A parabolic quantum dot with Dresselhaus coupling in a magnetic field

An electron in the continuum plane has H = ½π² + ½r² + (1/3)(σ_xπ_x − σ_yπ_y) − 0.25σ_z, with π = p + 0.75(−y, x) for a field B = 1.5, Pauli matrices σ and ħ = m = e = 1. Enclose E, the second level with J = L_z − σ_z/2 = 3/2.

Bounds, including intermediate ones, are rounded outwards (lower ones down, upper ones up). Relative gaps and percentages come from the printed numbers.

The Fock–Darwin frequencies are Ω = √(1 + 0.5625) = 1.25 and Ω ± B/2 = 2 and 0.5. With n₊ and n₋ circular quanta, L_z = n₊ − n₋ and the energy is 1.25 + 2n₊ + ½n₋ − 0.25σ_z. The coupling raises n₊ while turning ↓ to ↑, with the squared element (1/3·2)²(n₊ + 1)/1.25 = (16/45)(n₊ + 1), and raises n₋ while turning ↑ to ↓, with (1/45)(n₋ + 1). The sector is a chain with energies aᵢ and bonds bᵢ from i to i + 1:
i | n₊, n₋, spin | aᵢ | bᵢ²
0 | 1, 0, ↓ | 3.5 | 32/45
1 | 2, 0, ↑ | 5 | 1/45
2 | 2, 1, ↓ | 6 | 16/15
3 | 3, 1, ↑ | 7.5 | 2/45
4 | 3, 2, ↓ | 8.5 | 64/45
5 | 4, 2, ↑ | 10 | 1/15
6 | 4, 3, ↓ | 11 | 16/9
7 | 5, 3, ↑ | 12.5 | 4/45

Cutting the chain gives upper bounds. For lower bounds, Cauchy–Schwarz trades each bond b of the tail for shifts −w and −b²/w of its two sites. If the tail then stays above ε, there are at most as many levels below ε as negative pivots dᵢ = aᵢ − ε − bᵢ²/dᵢ₊₁.

Keep 3 sites, with w alternating between 0.49 and 0.017 from b₂ on. Site 3 becomes 7.5 − 0.017 − (16/15)/0.49 ≥ 5.306, and site 4 becomes 8.5 − 0.49 − (2/45)/0.017 ≥ 5.395. Every two sites these rise by 1.8 and 1.2. At ε = 5.293:
  d₂ = 0.707 − 0.49 ≈ 0.217
  d₁ = −0.293 − (1/45)/0.217 ≈ −0.39541
  d₀ = −1.793 + (32/45)/0.39541 ≈ 0.0054
With one negative pivot, E ≥ 5.293. The plain cut at ε = 5.351 has
  d₂ = 0.649
  d₁ = −0.351 − (1/45)/0.649 ≈ −0.38524
  d₀ = −1.851 + (32/45)/0.38524 ≈ −0.0051
With two negative pivots, E ≤ 5.351.

Keep 6 sites, with w alternating between 0.013 and 0.25 from b₅ on. Site 6 becomes 11 − 0.25 − (1/15)/0.013 ≥ 5.62179487, and site 7 becomes 12.5 − 0.013 − (16/9)/0.25 ≥ 5.37588888. Every two sites these rise by 0.79 and 1.1. At ε = 5.29453314:
  d₅ = 4.70546686 − 0.013 ≈ 4.6925
  d₄ = 3.20546686 − (64/45)/4.6925 ≈ 2.90238
  d₃ = 2.20546686 − (2/45)/2.90238 ≈ 2.19015376
  d₂ = 0.70546686 − (16/15)/2.19015376 ≈ 0.2184386494
  d₁ = −0.29453314 − (1/45)/0.2184386494 ≈ −0.3962652386
  d₀ = −1.79453314 + (32/45)/0.3962652386 ≈ 0.000000021
With one negative pivot, E ≥ 5.29453314. The plain cut at ε = 5.29453340 has
  d₅ = 4.7054666
  d₄ = 3.2054666 − (64/45)/4.705467 ≈ 2.9032177
  d₃ = 2.2054666 − (2/45)/2.9032177 ≈ 2.190157915
  d₂ = 0.7054666 − (16/15)/2.190157915 ≈ 0.2184393134
  d₁ = −0.2945334 − (1/45)/0.2184393134 ≈ −0.3962651894
  d₀ = −1.7945334 + (32/45)/0.3962651894 ≈ −0.000000016
With two negative pivots, E ≤ 5.29453340.

In exact arithmetic, with gaps relative to the oscillator energy 1.25:
sites | first w | lower | upper | relative gap | seconds
2 | 0.11 | 5.287 | 5.379 | 0.074 | 0.04
3 | 0.49 | 5.293 | 5.351 | 0.046 | 0.04
4 | 0.016 | 5.29449 | 5.29541 | 7.4e-4 | 0.05
5 | 0.31 | 5.294531 | 5.294617 | 6.9e-5 | 0.04
6 | 0.013 | 5.29453314 | 5.29453340 | 2.1e-7 | 0.05
8 | 0.012 | 5.29453315803 | 5.29453315806 | 2.4e-11 | 0.05

The eigenstate's weights on sites 0 to 5 are about 0.1233, 0.5584, 0.2601, 0.0578, 3.1e-4 and 2.0e-5 (uncertified). They give ⟨σ_z⟩ ≈ 0.233. Second-order perturbation theory from site 1 gives 5 + (32/45)/1.5 − (1/45)/1 ≈ 5.452, which is above the best upper bound by 13% of 1.25.

The lowest level at six values of J:
J | without the coupling | lower | upper
3/2 | 3.5 | 3.12003 | 3.12004
1/2 | 1.5 | 1.29089 | 1.29090
−1/2 | 1 | 0.97485 | 0.97486
−3/2 | 1.5 | 1.45107 | 1.45108
−5/2 | 2 | 1.92845 | 1.92846
−7/2 | 2.5 | 2.40685 | 2.40686
Of these, J = −1/2 is the lowest. Any other J has n₊ ≥ 2 or n₋ ≥ 4, so its quanta carry at least 2. Completing squares with a share 0.25 of that energy absorbs the coupling, and leaves at least 1.25 + 0.75·2 + min(0.25 − (8/45)/0.25, −0.25 − (2/45)/0.25) ≥ 2.288, so J = −1/2 is the ground state.